Power iteration with two-sided bounds for Rydberg atoms with blockade on an open chain of four sites

The bonds ⟨ij⟩ are 1–2, 2–3, 3–4. Each atom is 0 or 1 (excited, at energy δ), and bonded atoms are never both excited. Each allowed flip has amplitude −g. Enclose the lowest eigenvalue E₀ for
  (a) g = 3 on sites 1, 4 and 1 elsewhere; δ = 2 on sites 1, 4 and −2 elsewhere
  (b) g = 2; δ = −1
  (c) g = 1; δ = 2
  (d) g = 1 on sites 1, 4 and 2 elsewhere; δ = 1

Bounds are rounded outwards (lower ones down, upper ones up). Percentages come from the rounded numbers as printed.

(a) No off-diagonal element is positive, so by Perron–Frobenius some ground state is nonnegative and has every symmetry. Up to the site permutation (1 4)(2 3), the amplitudes (with their weights) are ψ₁ on 0000 (1), ψ₂ on 1000 (2), ψ₃ on 0100 (2), ψ₄ on 1010 (2), ψ₅ on 1001 (1). The weight w counts the configurations that share an amplitude. H is symmetric for the squared norm Σ wψ², and ⟨H⟩ = Σ wψ(Hψ)/Σ wψ². On the amplitudes, H acts as
  (Hψ)₁ = −6ψ₂ − 2ψ₃
  (Hψ)₂ = −3ψ₁ + 2ψ₂ − ψ₄ − 3ψ₅
  (Hψ)₃ = −ψ₁ − 2ψ₃ − 3ψ₄
  (Hψ)₄ = −ψ₂ − 3ψ₃
  (Hψ)₅ = −6ψ₂ + 4ψ₅

For any positive ψ, E₀ lies between the least and the greatest ratio Hψ/ψ (Collatz–Wielandt), taken entry by entry. A well-chosen constant minus H amplifies the ground state. Apply 4 − H repeatedly, removing common factors. Each row gives valid bounds, rounded outwards, with the first entry that sets each, and the best are kept:
ψ | Hψ | least ratio | greatest ratio
(1, 1, 1, 1, 1) | (−8, −5, −6, −4, −2) | −8.0000 (ψ₁) | −2.0000 (ψ₅)
(12, 9, 10, 8, 6) | (−74, −44, −56, −39, −30) | −6.1667 (ψ₁) | −4.8750 (ψ₄)
(122, 80, 96, 71, 54) | (−672, −439, −527, −368, −264) | −5.5082 (ψ₁) | −4.8888 (ψ₅)
The last ψ has ⟨H⟩ = (−81984 − 70240 − 101184 − 52256 − 14256)/(14884 + 12800 + 18432 + 10082 + 2916) ≤ −5.4119.

Hence −5.5082 ≤ E₀ ≤ −5.4119, a gap of 2.8% of the trial energy's depth below the best unsymmetrized configuration (at −2). Numerically (uncertified) E₀ ≈ −5.4155, so the lower bound has 96% of the slack.

(b) Now
  (Hψ)₁ = −4ψ₂ − 4ψ₃
  (Hψ)₂ = −2ψ₁ − ψ₂ − 2ψ₄ − 2ψ₅
  (Hψ)₃ = −2ψ₁ − ψ₃ − 2ψ₄
  (Hψ)₄ = −2ψ₂ − 2ψ₃ − 2ψ₄
  (Hψ)₅ = −4ψ₂ − 2ψ₅

Apply 1 − H repeatedly:
ψ | Hψ | least ratio | greatest ratio
(1, 1, 1, 1, 1) | (−8, −7, −5, −6, −6) | −8.0000 (ψ₁) | −5.0000 (ψ₃)
(9, 8, 6, 7, 7) | (−56, −54, −38, −42, −46) | −6.7500 (ψ₂) | −6.0000 (ψ₄)
(65, 62, 44, 49, 53) | (−424, −396, −272, −310, −354) | −6.6793 (ψ₅) | −6.1818 (ψ₃)
(489, 458, 316, 359, 407) | (−3096, −2968, −2012, −2266, −2646) | −6.5013 (ψ₅) | −6.3119 (ψ₄)
The last ψ has ⟨H⟩ = −8208126/1281772 ≤ −6.4037.

Hence −6.5013 ≤ E₀ ≤ −6.4037, a gap of 2.2% of the trial energy's depth below the best unsymmetrized configuration (at −2). Numerically E₀ ≈ −6.4053, so the lower bound has 98% of the slack.

(c) Now
  (Hψ)₁ = −2ψ₂ − 2ψ₃
  (Hψ)₂ = −ψ₁ + 2ψ₂ − ψ₄ − ψ₅
  (Hψ)₃ = −ψ₁ + 2ψ₃ − ψ₄
  (Hψ)₄ = −ψ₂ − ψ₃ + 4ψ₄
  (Hψ)₅ = −2ψ₂ + 4ψ₅

Apply 4 − H repeatedly:
ψ | Hψ | least ratio | greatest ratio
(1, 1, 1, 1, 1) | (−4, −1, 0, 2, 2) | −4.0000 (ψ₁) | 2.0000 (ψ₄)
(8, 5, 4, 2, 2) | (−18, −2, −2, −1, −2) | −2.2500 (ψ₁) | −0.4000 (ψ₂)
(50, 22, 18, 9, 10) | (−80, −25, −23, −4, −4) | −1.6000 (ψ₁) | −0.4000 (ψ₅)
(280, 113, 95, 40, 44) | (−416, −138, −130, −48, −50) | −1.4858 (ψ₁) | −1.1363 (ψ₅)
(768, 295, 255, 104, 113) | (−1100, −395, −362, −134, −138) | −1.4323 (ψ₁) | −1.2212 (ψ₅)
The last ψ has ⟨H⟩ = −1305936/928325 ≤ −1.4067.

Hence −1.4323 ≤ E₀ ≤ −1.4067, a gap of 1.8% of the trial energy's depth below the best unsymmetrized configuration (at 0). Numerically E₀ ≈ −1.4074, so the lower bound has 97% of the slack.

(d) Now
  (Hψ)₁ = −2ψ₂ − 4ψ₃
  (Hψ)₂ = −ψ₁ + ψ₂ − 2ψ₄ − ψ₅
  (Hψ)₃ = −2ψ₁ + ψ₃ − ψ₄
  (Hψ)₄ = −2ψ₂ − ψ₃ + 2ψ₄
  (Hψ)₅ = −2ψ₂ + 2ψ₅

Apply 2 − H repeatedly:
ψ | Hψ | least ratio | greatest ratio
(1, 1, 1, 1, 1) | (−6, −3, −2, −1, 0) | −6.0000 (ψ₁) | 0.0000 (ψ₅)
(8, 5, 4, 3, 2) | (−26, −11, −15, −8, −6) | −3.7500 (ψ₃) | −2.2000 (ψ₂)
(42, 21, 23, 14, 10) | (−134, −59, −75, −37, −22) | −3.2609 (ψ₃) | −2.2000 (ψ₅)
(218, 101, 121, 65, 42) | (−686, −289, −380, −193, −118) | −3.1468 (ψ₁) | −2.8095 (ψ₅)
The last ψ has ⟨H⟩ = −329932/107422 ≤ −3.0713.

Hence −3.1468 ≤ E₀ ≤ −3.0713, a gap of 2.5% of the trial energy's depth below the best unsymmetrized configuration (at 0). Numerically E₀ ≈ −3.0764, so the lower bound has 93% of the slack.